H₂⁺ at a bond length of 4 in a spheroidal cavity, lowest πu state: a lower bound from the local energy, built term by term

An electron moves around two fixed nuclei on the z axis: A, of charge 1, at z = −2, and B, of charge 1, at z = 2. Its distances are a from A and b from B. A hard wall confines it to a + b ≤ 20. E is the lowest level with angular momentum 1 about the z axis. In atomic units, without the constant Coulomb energy between A and B,
  H = −∇²/2 + V, with V = −1/a − 1/b.
A large variational calculation gives E ≈ −0.350117 (computed). The task is to prove a lower bound without a basis set.

The configurations are |a − b| ≤ 4 ≤ a + b ≤ 20. Let c = (a² + b² − 16)/(2ab), the cosine of the angle between the directions to A and B. The lowest state is unique and has no nodes beyond those that its symmetry forces, so it is χ times a function of a and b that is symmetric in a and b, where χ = x + iy. As ∇²χ = 0, ∇²(χf) = χΔf, where Δf = ∇²f + 2∇χ·∇f/χ. Then
  |∇a|² = 1, |∇b|² = 1, ∇a·∇b = c, Δa = 4/a, Δb = 4/b.

The local energy of φ = χ exp(−S) is
  W = Hφ/φ = V + ΔS/2 − |∇S|²/2.
For any state ψ of this form, integration by parts gives ⟨ψ|H − W|ψ⟩ = ∫|∇ψ − ψ∇φ/φ|²/2 ≥ 0, so E ≥ inf W (Barta's inequality). Here S must be finite inside the region. It may have cusps, but no kink across a surface, which would add a delta function to W. W is concave in the coefficients of S, so optimizing them is a convex problem with one constraint for each configuration, and only a few constraints are active. Adding a multiple of f to S changes W at the rate Δf/2 − ∇S·∇f. It can raise the best bound by at most its coefficient times the sum of these rates, weighted by the active constraints' Lagrange multipliers. Limits are for ε → 0⁺. Where W diverges, the constraint is that its leading coefficient is not negative, and the rates are those of that coefficient. The rates use the printed coefficients. Multipliers and optimized values are only computed. The multipliers add up to 1, apart from those where W diverges, and negligible ones are left out. “Proved” means that W ≥ the bound, with its denominators cleared, was verified rigorously for all configurations by Bernstein subdivision. Proved bounds are rounded down, and the gaps and their percentages come from the bounds and E as printed.

Start with S = α(a + b) + β ln(20 − a − b), for which
  W = (2α − 1)/a + (2α − 1)/b − 2β/(a(20 − a − b)) − 2β/(b(20 − a − b)) − β/(20 − a − b)² − βc/(20 − a − b)² − (α − β/(20 − a − b))² − c(α − β/(20 − a − b))².
With β = 0 and α = 0.5, E ≥ −0.5 is proved, which leaves a gap of 0.15 to the computed E.
At the optimum, the active constraints are:
  (1) a = 7, b = 3 (on the axis, on the side of B): W = −2α² + 2αβ/5 − β²/50 + 20α/21 − 121β/1050 − 10/21, multiplier 1
  (2) a = 4 + ε, b = ε (at B): εW → 2α − β/8 − 1, multiplier 0.52
  (3) a = 12 − ε, b = 8 − ε (at the wall, on the axis, on the side of B): ε²W → −β²/2 − β/2, multiplier 0.039
Constraint (1) lies on a = 4 + b, where
  W = (2α − 1)/b + (2α − 1)/(4 + b) − β/((4 + b)(8 − b)) − β/(b(8 − b)) − β/(2(8 − b)²) − (2α − β/(8 − b))²/2.

Each new term comes from a scan of simple ones, with constants sized from the variational wave function. Every candidate in turn is added, with all the coefficients roughly optimized, and one is picked by how much of the gap it closes, with a penalty for a long Δf. The other candidates shown are sampled afterwards, favouring those that gain, but leaving out any that beat it or nearly tie. Pairs of the candidates shown are tried too, though some may be skipped. A pair is kept only if it looks clearly better than those tried that include the term picked and have no tiny coefficient. The search also tries dropping a term that it added earlier, or changing any constant in it. These tries are reported only when they are adopted.

Round 1. About 25 candidates are tried for a term γf, including these:
  f = 1/(a + b), Δf = −4/(a(a + b)²) − 4/(b(a + b)²) + 4(1 + c)/(a + b)³.
  f = a² + b², Δf = 20.
  f = ln(20 + ab), Δf = 4a/(b(20 + ab)) + 4b/(a(20 + ab)) + 2c/(20 + ab) − a²/(20 + ab)² − b²/(20 + ab)² − 2abc/(20 + ab)².
  f = ab, Δf = 4a/b + 4b/a + 2c.
  f = (a − b)⁴, Δf = 16(a − b)³/a − 16(a − b)³/b + 24(1 − c)(a − b)².
The rates are left out, because not all their weighted sums are reliable.
With all the coefficients optimized again:
  f | best γ | bound
  1/(a + b) | no gain (meaning under about 1% of what is left to gain)
  a² + b² | −0.039 | −0.410
  ln(20 + ab) | 1.6 | −0.398
  ab | no gain
  (a − b)⁴ | −0.00096 | −0.383
Some of their pairs, including the one that looked best, as γf + δg:
  f | g | best γ, δ | bound
  ln(20 + ab) | ab | 1.6, 0.0015 | −0.398
  ln(20 + ab) | (a − b)⁴ | 0.51, −0.00069 | −0.375
  a² + b² | ab | −0.018, 0.040 | −0.354
  1/(a + b) | ln(20 + ab) | −2.7, 2.3 | −0.371
Keep a² + b² and ab, so that S = α(a + b) + β ln(20 − a − b) + γ(a² + b²) + δab.
With δ = 0.04, γ = −0.018, β = −0.03 and α = 0.365, E ≥ −0.3542 is proved, which leaves a gap of 0.0041.
At the optimum, the active constraints are:
  (1) a = 4.43, b = 2.45 (on the side of B): multiplier 0.87
  (2) a = 9.7, b = 7.7 (on the side of B): multiplier 0.13

Round 2. About 15 candidates are tried for a term ηf, including these:
  f = 1/(a² + b²), Δf = −4(32 + a² + b²)/(a² + b²)³.
  f = 1/(a + b).
  f = ln(50 + ab), Δf = 4a/(b(50 + ab)) + 4b/(a(50 + ab)) + 2c/(50 + ab) − a²/(50 + ab)² − b²/(50 + ab)² − 2abc/(50 + ab)².
  f = ln(50 + a²) + ln(50 + b²), Δf = 10/(50 + a²) − 4a²/(50 + a²)² + 10/(50 + b²) − 4b²/(50 + b²)².
With all the coefficients optimized again:
  f | rates at (1), (2) | weighted sum | best η | bound
  1/(a² + b²) | 0.0044, 0.0011 | 0.0040 | 0.21 | −0.3532
  1/(a + b) | 0.0053, 0.0044 | 0.0052 | 0.31 | −0.3524
  ln(50 + ab) | 0.017, −0.079 | 0.0045 | 0.85 | −0.3520
  ln(50 + a²) + ln(50 + b²) | 0.033, −0.16 | 0.0079 | 0.30 | −0.3523
Keep ln(50 + ab), so that S = α(a + b) + β ln(20 − a − b) + γ(a² + b²) + δab + η ln(50 + ab).
With η = 0.9, δ = 0.028, γ = −0.0164, β = −0.3 and α = 0.323, E ≥ −0.35203 is proved, which leaves a gap of 0.0019.
At the optimum, the active constraints are:
  (1) a = 3.88, b = 2.23 (on the side of B): multiplier 0.58
  (2) a = 6.5, b = 3.7 (on the side of B): multiplier 0.36
  (3) a = 10, b = 6 (on the axis, on the side of B): multiplier 0.06

Round 3. About 12 candidates are tried for a term ζf, including these:
  f = 1/(a + b).
  f = ln(5 + ab), Δf = 4a/(b(5 + ab)) + 4b/(a(5 + ab)) + 2c/(5 + ab) − a²/(5 + ab)² − b²/(5 + ab)² − 2abc/(5 + ab)².
  f = (a − b)²/(10 + (a − b)²), Δf = 20(160 − 98a² + 196ab − 98b² − a⁴ + 4a³b − 6a²b² + 4ab³ − b⁴)/(ab(10 + a² − 2ab + b²)³).
  f = 1/(a² + b²).
  f = ab/(a + b), Δf = −4(8ab − a⁴ − a³b − ab³ − b⁴)/(ab(a + b)³).
  f = ln(50 + a²) + ln(50 + b²).
With all the coefficients optimized again:
  f | rates at (1), (2), (3) | weighted sum | best ζ | bound
  1/(a + b) | −0.0021, 0.0091, 0.0055 | 0.0024 | 0.12 | −0.35172
  ln(5 + ab) | 0.078, −0.12, −0.15 | −0.0070 | −0.061 | −0.35156
  (a − b)²/(10 + (a − b)²) | −0.044, −0.043, −0.016 | −0.042 | −0.0067 | −0.35174
  1/(a² + b²) | 0.00080, 0.0036, 0.0013 | 0.0018 | 0.060 | −0.35187
  ab/(a + b) | 0.0980, −0.145, −0.297 | −0.013 | −0.038 | −0.35161
  ln(50 + a²) + ln(50 + b²) | 0.066, −0.068, −0.16 | 0.0042 | 0.19 | −0.35153
Keep ln(50 + a²) + ln(50 + b²), so that S = α(a + b) + β ln(20 − a − b) + γ(a² + b²) + δab + η ln(50 + ab) + ζ(ln(50 + a²) + ln(50 + b²)).
With ζ = 0.2, η = 0.7, δ = 0.03, γ = −0.0187, β = −0.41 and α = 0.3134, E ≥ −0.35155 is proved, which leaves a gap of 0.0014.
At the optimum, the active constraints are:
  (1) a = 5.49, b = 3.65 (on the side of B): multiplier 0.6
  (2) a = 3.78, b = 1.75 (on the side of B): multiplier 0.35
  (3) a = 9.7, b = 6.8 (on the side of B): multiplier 0.05

Round 4. About 8 candidates are tried for a term κf, including these:
  f = ln(5 + a²) + ln(5 + b²), Δf = 10/(5 + a²) − 4a²/(5 + a²)² + 10/(5 + b²) − 4b²/(5 + b²)².
  f = 1/(a + b).
  f = (a − b)⁴.
  f = (a − b)²/(10 + (a − b)²).
One more from the sample is left out, because its weighted sum of rates is unreliable.
With all the coefficients optimized again:
  f | rates at (1), (2), (3) | weighted sum | best κ | bound
  ln(5 + a²) + ln(5 + b²) | −0.180, 0.365, −0.307 | 0.0044 | 0.017 | −0.35147
  1/(a + b) | 0.00916, −0.0147, 0.00540 | 0.00062 | 0.090 | −0.35149
  (a − b)⁴ | 9.3, 28, −1.6 | 15 | 0.000051 | −0.35081
  (a − b)²/(10 + (a − b)²) | −0.029, −0.11, −0.016 | −0.057 | −0.012 | −0.35102
Keep (a − b)⁴, so that S = α(a + b) + β ln(20 − a − b) + γ(a² + b²) + δab + η ln(50 + ab) + ζ(ln(50 + a²) + ln(50 + b²)) + κ(a − b)⁴.
With κ = 0.000052, ζ = 0.19, η = 0.74, δ = 0.0296, γ = −0.0186, β = −0.41 and α = 0.31195, E ≥ −0.35084 is proved, which leaves a gap of 0.00072.
At the optimum, the active constraints are:
  (1) a = 4.56, b = 4.22 (on the side of B): multiplier 0.56
  (2) a = 3.8, b = 1.66 (on the side of B): multiplier 0.31
  (3) a = 7.1, b = 3.1 (on the axis, on the side of B): multiplier 0.08
  (4) a = 10, b = 6 (on the axis, on the side of B): multiplier 0.05

Round 5. Try other constants in the term ln(50 + a²) + ln(50 + b²), written as ln(k + a²) + ln(k + b²):
  k = 10: −0.35133
  k = 20: −0.35106
  k = 100: −0.35068
Keep k = 100, so that S = α(a + b) + β ln(20 − a − b) + γ(a² + b²) + δab + η ln(50 + ab) + ζ(ln(100 + a²) + ln(100 + b²)) + κ(a − b)⁴.
With κ = 0.000054, ζ = 0.55, η = 0.8, δ = 0.0283, γ = −0.0208, β = −0.528 and α = 0.30668, E ≥ −0.3507 is proved, which leaves a gap of 0.00058.

So far, S = 0.30668(a + b) − 0.528 ln(20 − a − b) − 0.0208(a² + b²) + 0.0283ab + 0.8 ln(50 + ab) + 0.55(ln(100 + a²) + ln(100 + b²)) + 0.000054(a − b)⁴
gives E ≥ −0.3507. The gap is 0.39% of the first one. Optimized, all the terms give −0.35068, and leaving out one that was added earlier would give:
  without a² + b²: −0.3577
  without ab: −0.3566
  without ln(50 + ab): −0.35184
  without ln(100 + a²) + ln(100 + b²): −0.35185

The search went further. Those steps are left out, as each gained little or was not proved, but they did lead to a better bound. The best one proved is E ≥ −0.35067, which leaves a gap of 0.00055, and comes from
  S = 0.3136(a + b) − 0.46 ln(20 − a − b) − 0.02044(a² + b²) + 0.0297ab + 0.7 ln(50 + ab) + 0.5(ln(100 + a²) + ln(100 + b²)) + 0.000052(a − b)⁴ + 0.04/(a² + b²).